Quantum bond vibrations in a C₁₄H₈ skeleton with one four-membered ring, two five-membered rings and one eight-membered ring

In a Su–Schrieffer–Heeger model without Coulomb terms, 14 π electrons in all, each of spin ½, move on 14 carbon atoms, bonded along 1–2–3–4–5–6–7–8–9–10–11–12–13–14–4, 1–7, 2–6, 5–9. The one-electron matrix h has −t on each of the 17 bonds, and each t is the coordinate of its own untruncated oscillator, with the potential (t − 1)²/κ and the quantum ω. In units of an unstrained bond's hopping, κ = 0.4 and ω = 0.2. Enclose the ground energy E, counted from the free oscillators' zero-point energy.

Bounds are rounded outwards (lower ones down, upper ones up), and both terms of a bond's energy are rounded so as to lower it. The tables' gaps come from the printed numbers.

At t = 1, det(x + h) = x²(x − 1)(x + 1)(x² − 3)(x⁸ − 13x⁶ + 53x⁴ − 4x³ − 71x² + 12x + 12). The occupied Hückel levels are −2.626, −1.900, −1.732, −1.424, −1.000, −0.575, 0, which before rounding give −18.513. A Lewis structure that doubles 1–7, 2–3, 4–14, 5–6, 8–9, 10–11, 12–13, at t = 1.4, gives E ≤ −7·2.4 = −16.8.

At any geometry the electrons' energy is at least −tr|X|, with X = h − μ, and tr|X| ≤ tr(A + XA⁻¹X)/2 for every matrix A > 0. That is quadratic in the t's, so H lies above a set of softened harmonic oscillators. For μ = 0 and a diagonal A, each atom adds −A/2. A bond gains −ct², with c the mean of 1/A on its two atoms, and its ground energy is −c/(1 − κc) + (ω/2)(√(1 − κc) − 1).
A = 2, as in McClelland's bound, gives E ≥ −14·1 − 17(0.625 + 0.0106) = −24.8052. Better, take A = 1.8 on the eight atoms with two bonds and 2.2 on the six atoms with three bonds:
four bonds of type 2–2: c = 5/9, 1 − κc = 7/9, energy −0.7143 − 0.0119
eight bonds of type 2–3: c = 50/99, 1 − κc = 79/99, energy −0.633 − 0.0107
five bonds of type 3–3: c = 5/11, 1 − κc = 9/11, energy −0.5556 − 0.0096
So E ≥ −(8·1.8 + 6·2.2)/2 − 4·0.7262 − 8·0.6437 − 5·0.5652 = −24.6804.

From above, relaxing the bonds to t = 1 + κp, with p the bond order, moves the levels to −3.16, −2.32, −2.14, −1.71, −1.26, −0.79, −0.16, at an elastic cost of 2.301. From the unrounded levels, that determinant gives E ≤ −20.774, and mixing in states with one phonon and one electron–hole pair gives E ≤ −20.854 (40 ms). The unrounded levels' HOMO–LUMO gap goes from 0 to 0.324. The tables give upper minus lower bound relative to the upper bound's gain over Hückel, here 2.341. The choice A = |X|, with μ at the Fermi level, makes the inequality exact at one geometry. At the relaxed one its diagonal is 1.34, 1.82, 1.49, 1.86, 1.85, 1.75, 1.81, 1.51, 1.86, 1.51, 1.59, 1.55, 1.59, 1.54. The first two rows are worked above, and the last bound is a separate certificate with a full matrix A.
A | E ≥ | gap
a number | −24.8052 | 169%
by number of bonds | −24.6804 | 163%
|X| with every t ≈ 1.22 | no bound: A is singular | undefined
|X| at the relaxed geometry | no bound: the oscillators are unstable | undefined
optimized (10 ms) | −21.325 | 20%

The optimized A leaves frequencies of 0.52 to 0.91 times ω. Against the determinant it loses 0.551, 21% of that in the potential's minimum and 79% in zero-point energy, while the phonon admixture gains 0.080. Uncertified:
bonds | relaxed t | mean t in the lower bound
1–2 | 1.30 | 1.21
1–7 | 1.13 | 1.21
2–3, 12–13 | 1.16 | 1.24
2–6, 6–7 | 1.13 | 1.13
3–4 | 1.31 | 1.23
4–5, 5–9 | 1.15 | 1.15
4–14 | 1.15 | 1.22
5–6 | 1.31 | 1.29
7–8 | 1.32 | 1.24
8–9 | 1.15 | 1.23
9–10 | 1.31 | 1.22
10–11 | 1.17 | 1.26
11–12 | 1.33 | 1.24
13–14 | 1.34 | 1.26

one change | range of relaxed t | E ≥, relaxed A | E ≥, optimized A | E ≤ | gap
ω = 0.03 | as above | unstable | −20.884 | −20.788 | 4.2%
ω = 0.3 | as above | unstable | −21.531 | −20.888 | 27%
ω = 0.5 | as above | unstable | −21.896 | −20.946 | 39%
ω = 1 | as above | unstable | −22.681 | −21.057 | 64%
κ = 0.1 | 1.04 to 1.08 | unstable | −19.325 | −19.096 | 39%
κ = 0.2 | 1.07 to 1.16 | unstable | −20.009 | −19.680 | 28%
κ = 0.3 | 1.10 to 1.25 | unstable | −20.673 | −20.266 | 23%
κ = 1.2 | 1.33 to 2.07 | unstable | −26.441 | −25.674 | 11%
κ = 1.5 | 1.38 to 2.36 | unstable | −28.370 | −27.537 | 9.2%